Testing whether energies add for a quadratic-plus-quartic potential in three dimensions

(a) A particle in three dimensions has H = −∇² + V with V = r⁴ + r²/4 (ħ²/2m = 1). E₀ is its lowest energy. The ground state has no node, so work among radial states. Here ∇²ψ = ψ″ + 2ψ′/r, with weight r². Let e₁ and e₂ be the corresponding energies with V replaced by V₁ = r⁴ and by V₂ = r²/4. Prove or refute the claim E₀ ≥ e₁ + e₂.
(b) As in (a), with V = r⁴ + 9r² and V₂ = 9r².

Bounds are rounded outwards (lower ones down, upper ones up). Percentages and bounds on e₁ + e₂ come from the rounded numbers as printed.

(a) Adding the two Hamiltonians counts the kinetic energy twice, so the claim is not automatic. For real W(r), integrating ‖ψ′ + Wψ‖² by parts gives H = A†A + U, with A = d/dr + W and U = V + div W − W², where div W = W′ + 2W/r (it is enough to treat ψ that vanish near r = 0). As A†A ≥ 0, H ≥ inf U, and a number lies under U if the difference can be written with no negative term.

For V₁. With W = br² + ar, U = (1 − b²)r⁴ − 2abr³ − a²r² + 4br + 3a, and inf U is largest near a = 1.19 and b = 0.354. For W = r²/4 + 5r/4,
  div W = r + 15/4 and W² = r⁴/16 + 5r³/8 + 25r²/16
  U = 15r⁴/16 − 5r³/8 − 25r²/16 + r + 15/4
  U − 69/20 = 15r⁴/16 − 5r³/8 − 25r²/16 + r + 3/10 = r(r − 11/10)²(15r/16 + 23/16) + (149/320)(r − 4/5)² + 9r/1600 + 1/500 ≥ 0
so e₁ ≥ 69/20 = 3.45.

For V₂. With W = ar, U = (1/4 − a²)r² + 3a, and inf U is largest near a = 0.500. For W = r/2,
  div W = 3/2 and W² = r²/4
  U = 3/2
so e₂ ≥ 3/2 = 1.5.

For V. The state ψ = e^(−ar²/2) has ⟨rⁿ⁺²⟩/⟨rⁿ⟩ = (n + 3)/(2a), and kinetic energy 3a/2. So ⟨H⟩ = 3a/2 + 15/(4a²) + 3/(8a), which has a minimum near a = 1.76, and a = 5/3 gives E₀ ≤ 5/2 + 27/20 + 9/40 = 163/40 < 4.08.

So E₀ ≤ 4.08 < 4.95 ≤ e₁ + e₂, and the claim is false. Numerically (uncertified) e₁ ≈ 3.800, e₂ ≈ 1.500 and E₀ ≈ 4.022, so the sum is off by 32% of the zero-point energy.

(b) For V₁. With W = ar, U = r⁴ − a²r² + 3a, and inf U is largest near a = 1.44. For W = 3r/2,
  div W = 9/2 and W² = 9r²/4
  U = r⁴ − 9r²/4 + 9/2
  U − 207/64 = r⁴ − 9r²/4 + 81/64 = (r² − 9/8)² ≥ 0
so e₁ ≥ 207/64 > 3.23.

For V₂. With W = ar, U = (9 − a²)r² + 3a, and inf U is largest near a = 3.00. For W = 3r,
  div W = 9 and W² = 9r²
  U = 9
so e₂ ≥ 9.

For V. The state ψ = e^(−ar²/2) has ⟨rⁿ⁺²⟩/⟨rⁿ⟩ = (n + 3)/(2a), and kinetic energy 3a/2. So ⟨H⟩ = 3a/2 + 15/(4a²) + 27/(2a), which has a minimum near a = 3.25, and a = 3 gives E₀ ≤ 9/2 + 5/12 + 9/2 = 113/12 < 9.42.

So E₀ ≤ 9.42 < 12.23 ≤ e₁ + e₂, and the claim is false. Numerically (uncertified) e₁ ≈ 3.800, e₂ ≈ 9.000 and E₀ ≈ 9.381, so the sum is off by 36% of the zero-point energy.